Random pinning in a harmonic breathing kagome lattice: the zero-point energy

Atoms of mass 1 on the infinite breathing kagome lattice (up and down triangles share corners) have one displacement x each. A site has 2 up bonds and 2 down bonds. A bond costs ½K(x_i − x_j)², with K = 4 (up) and 1 (down), and each site has a tether 2x². Independently, with probability 1/5, each tether has its stiffness multiplied by 9.
Bound the quantum ground-state energy per atom, e, with ħ = 1.

Bounds and ranges, including those in percent, are rounded outwards (lower ends down, upper ends up). Gaps and other percentages come from the printed bounds.

Let ξ = 1 or 9 be the factor on a tether's stiffness, so that ξ_k = ⟨ξᵏ⟩ = 2.6, 17, 146.6, 1313. With D the force-constant matrix in mass-weighted coordinates, e = ½ tr √D per atom. This is 1.818994 to 1.818995 if every ξ = 1, and 3.384011 to 3.384012 if every ξ = 9. It is jointly concave in the ξ's and, as a trace norm, jointly convex in their square roots. By Jensen's inequality, the uniform crystal with ξ = 2.6 gives e ≤ 2.232, and that with ξ = 1.96 = ⟨√ξ⟩² gives e ≥ 2.078. Raising one ξ lowers D^(−1/2), and with it the slope of e in any other, so e is also concave in the probability. Two pure domains thus give e ≥ 4/5 × 1.818994 + 1/5 × 3.384011 ≥ 2.131.

At most μ₀ = 1 mode per atom can have ω > 0. The moments μ_k = tr Dᵏ per atom are sums over closed walks on the atoms. Staying has the weight (10 + 4ξ)/m, and stepping along a bond −K/m. Using one tether j times brings a factor ξ_j:
μ₁ = 10 + 4ξ₁ = 20.4
μ₂ = 134 + 80ξ₁ + 16ξ₂ = 614
μ₃ = 1890 + 1608ξ₁ + 480ξ₂ + 64ξ₃ = 23613.2
μ₄ = 26998 + 30240ξ₁ + 11776ξ₂ + 1088ξ₁² + 2560ξ₃ + 256ξ₄ = 1024592.88

Now 2e sums ω over the modes, and μ_k sums ω²ᵏ. By Hölder's inequality, e ≤ ½√(μ₀μ₁) ≤ 2.2584 and e ≥ ½√(μ₁³/μ₂) ≥ 1.8592. Polynomials that are nonnegative for ω ≥ 0 and have no odd power beyond ω, summed over the modes, do better:
(ω − 4)²(ω − 7)²(ω² + 22ω + 149) = ω⁶ − 158ω⁴ + 13605ω² − 74536ω + 116816 ≥ 0, so 149072e ≤ 116816μ₀ + 13605μ₁ − 158μ₂ + μ₃, or e ≤ 2.1531.
ω(ω − 4)²(ω − 7)²(149ω³ + 3278ω² + 25589ω + 74536) = 149ω⁸ − 20154ω⁶ + 987029ω⁴ − 25852400ω² + 58436224ω ≥ 0, so 116872448e ≥ 25852400μ₁ − 987029μ₂ + 20154μ₃ − 149μ₄, or e ≥ 2.0927.

Such polynomials with n double roots need the moments up to μ_2n, and the best roots are Gauss nodes. The moments are exact, from an expansion in the fluctuations of ξ with the listed number of terms.
n | μ_2n/μ_(2n−1) | terms | e ≥ | e ≤ | gap/upper bound | seconds from n − 1 to n
2 | 43.4 | 22 | 2.095 | 2.149 | 2.5% | 0.001
3 | 46.7 | 72 | 2.1256 | 2.1374 | 0.55% | 0.001
4 | 47.4 | 218 | 2.13482 | 2.13665 | 0.086% | 0.002
5 | 47.7 | 640 | 2.13590 | 2.13648 | 0.027% | 0.003
6 | 47.9 | 1848 | 2.136347 | 2.136453 | 0.0050% | 0.007
8 | 48.2 | 14722 | 2.136439 | 2.136447 | 0.00037% | 0.07
In all, 2.136439 ≤ e ≤ 2.136447.

The random mixture lies 0.208% to 0.209% above two pure domains. At other probabilities, with n = 12:
probability | μ₁ | μ₂ | e ≥ | e ≤ | excess over domains
0.1 | 17.2 | 422 | 1.978038 | 1.978039 | 0.128% to 0.129%
0.25 | 22 | 710 | 2.215419 | 2.215420 | 0.233% to 0.234%
0.5 | 30 | 1190 | 2.608128 | 2.608129 | 0.254% to 0.255%
0.75 | 38 | 1670 | 2.997531 | 2.997532 | 0.159% to 0.160%
0.9 | 42.8 | 1958 | 3.229746 | 3.229747 | 0.069% to 0.070%